TM gap above band 1 of a centred rectangular photonic crystal of square rods, with plane group cm

Light in the plane of an infinite crystal obeys −∇²E = (2πν)² εE, for the field perpendicular to the plane, where ν is 1 over the vacuum wavelength. The cell is spanned by perpendicular vectors of lengths 1 and 1.5, with the extra translation (1/2, 1/2). With centres in fractional coordinates, ε = 16 in a square of side 0.22 (parallel to the axes) centred at (0, 0.55); ε = 16 in a square of side 0.16 (parallel to the axes) centred at (0, 1/4); and ε = 2 elsewhere. Bound max ν₁(k) and min ν₂(k) over the Brillouin zone.

Bounds, including that on |k|, are rounded outwards (lower ones down, upper ones up). So are the percentages that bound gap/midgap, which come from the printed bounds on ν.

Wave vectors are listed in the reciprocal basis, so exp(2πi G·r) is periodic for integers G = (h, j) with h + j even, and |G|² = h² + (4/9)j². The squares fill f = 2×0.22²/1.5 ≈ 0.06453 and 2×0.16²/1.5 ≈ 0.03413 of the cell. So ε has mean 3.381 and Fourier coefficients 14 × Σ f F S, where F is the product of sin x/x at x = π × side × each Cartesian component of G, and S is the mean of exp(−2πi G·r) over the centres. These are the first few, with each entry calculated from unrounded values:

G | G² | F | S | coefficient
(1, 1) | 13/9 | 0.890, 0.941 | −0.951 + 0.309i, −i | −0.765 − 0.201i
(0, 2) | 16/9 | 0.864, 0.927 | 0.809 − 0.588i, −1 | 0.189 − 0.459i
(2, 0) | 4 | 0.711, 0.840 | 1, 1 | 1.043
(1, 3) | 5 | 0.655, 0.805 | −0.588 + 0.809i, i | −0.348 + 0.864i
(2, 2) | 52/9 | 0.614, 0.778 | 0.809 − 0.588i, −1 | 0.077 − 0.326i
(0, 4) | 64/9 | 0.523, 0.726 | 0.309 − 0.951i, 1 | 0.493 − 0.449i
(3, 1) | 85/9 | 0.408, 0.650 | −0.951 + 0.309i, −i | −0.350 − 0.197i

Write [g] for a function's matrix in the kept plane waves. Ritz's method, with [ε], gives upper bounds. By Cauchy–Schwarz, multiplication by a positive g is at least the operator that is [1/g]⁻¹ on those waves and 0 on the rest. Apply that to g = c − ε, with a constant c > 16. The omitted waves then decouple and see ε = c. So replacing [ε] by c − [1/g]⁻¹ gives lower bounds, so long as each omitted wave has |k + G|² ≥ cν².

For example, at k = (1/2, 1/2) keep the two waves with |k + G|² = 13/36, the next having 1.25. The better standing wave puts 0.0987 + 0.0565 of its square in the squares, so its Ritz value is ν² ≈ (13/36)/(0.1552×16 + 0.8448×2), and ν₁ ≤ 0.295. For ν = 0.23, c ≈ 23.63, and the replacement's larger eigenvalue is c − 1/(0.1552×0.13106 + 0.8448×0.046232) ≈ 6.794, at most |k|²/ν² ≈ 6.826. So ν₁ ≥ 0.23 there.

Symmetry and time reversal leave 1/4 of the zone, a quadrilateral with corners Γ = (0, 0), (0, 1), (13/18, 0) and (5/18, 1). There |k| ≤ 0.7223, so c = (least omitted |G| − 0.7223)²/0.48², rounded down, serves up to ν = 0.48. Where a coarse search puts the edges:

waves | next G² | c | ν₁ at (5/24, 1) | ν₂ at (1/2, 1/2) | time
17 | 64/9 | 16.4 | [0.236, 0.317] | [0.268, 0.354] | 8 ms
43 | 20 | 61 | [0.3082, 0.3130] | [0.3442, 0.3496] | 14 ms
133 | 541/9 | 214 | [0.31188, 0.31255] | [0.34805, 0.34881] | 93 ms
347 | 149 | 572 | [0.31233, 0.31249] | [0.34855, 0.34872] | 1.1 s

With 347 waves, the symmetry points and corners have:

k | vacuum ν² | ν₁ | ν₂
Γ | 0, 13/9 (×4) | [0.000, 0.001] | [0.443, 0.444]
(1/2, 1/2) | 13/36 (×2) | [0.277, 0.279] | [0.348, 0.349]
(0, 1) | 4/9 (×2) | [0.307, 0.308] | [0.356, 0.357]
(13/18, 0) | 0.52 (×3) | [0.311, 0.312] | [0.364, 0.366]

The quadratic form is convex in k. So on a triangle, the top Ritz value in the centre's lowest state is greatest at a corner, and bounds ν₁ from above. Five triangles give ν₁ ≤ 0.3641:

corners | its ν there
Γ, (0, 1), (5/18, 1) | 0.0858, 0.3376, 0.3641
Γ, (13/36, 0), (1/2, 1/2) | 0.0352, 0.1919, 0.3164
Γ, (1/2, 1/2), (5/36, 1/2) | 0.0347, 0.3165, 0.1920
(5/36, 1/2), (1/2, 1/2), (5/18, 1) | 0.2162, 0.2925, 0.3443
(13/36, 0), (13/18, 0), (1/2, 1/2) | 0.2155, 0.3419, 0.2929

For ν₂, take the lower-bound form, replace it by its tangent in k at the centre, and add a large penalty, of rank one, on its own lowest state there. The least eigenvalue is then at most ν₂², and concave in k, so it's least at a corner. Five triangles give ν₂ ≥ 0.3060:

corners | its ν there
Γ, (0, 1), (5/18, 1) | 0.4067, 0.3205, 0.3178
Γ, (13/36, 0), (1/4, 1/4) | 0.4370, 0.4055, 0.4139
Γ, (1/2, 1/2), (5/18, 1) | 0.4130, 0.3060, 0.3081
(1/4, 1/4), (13/36, 0), (1/2, 1/2) | 0.4134, 0.4053, 0.3113
(13/36, 0), (13/18, 0), (1/2, 1/2) | 0.3975, 0.3421, 0.3169

Now bisect the worst cell repeatedly, each half keeping its parent's bound if that is better.

triangles | max ν₁ ≤ | min ν₂ ≥ | gap/midgap ≥ | time
2 + 2 | 0.3695 | 0.2752 | not proved | 0.8 s
5 + 5 | 0.3641 | 0.3060 | not proved | 2.5 s
20 + 20 | 0.3240 | 0.3328 | 2.6% | 11 s
80 + 80 | 0.3128 | 0.3480 | 10.6% | 43 s
240 + 240 | 0.3128 | 0.3485 | 10.7% | 110 s

So 0.3128 < ν < 0.3485 has no TM mode. Conversely ν₁ ≥ 0.3125 at (15/64, 1) and ν₂ ≤ 0.34872 at (1/2, 1/2), which encloses both edges and limits the ratio to 11.0%. Before rounding, the cutoff's uncertainty in those two levels makes up nearly all of the enclosures' combined width. Those two Ritz states hold 78% and 50% of their electric energy where ε = 16.

TE modes fill this gap: band 1 runs from 0 at Γ to above 0.444 at (13/18, 0).

With 149 waves and other sizes:

side | max ν₁ | min ν₂
0.19, 0.13 | [0.336, 0.338] | [0.369, 0.373]
0.21, 0.15 | [0.319, 0.321] | [0.353, 0.357]
0.23, 0.17 | [0.304, 0.306] | [0.337, 0.342]
0.25, 0.19 | [0.291, 0.293] | [0.322, 0.327]

Raising ε anywhere lowers every frequency, so 0.321 < ν < 0.337 stays free of TM modes even if each side errs independently by up to 0.01.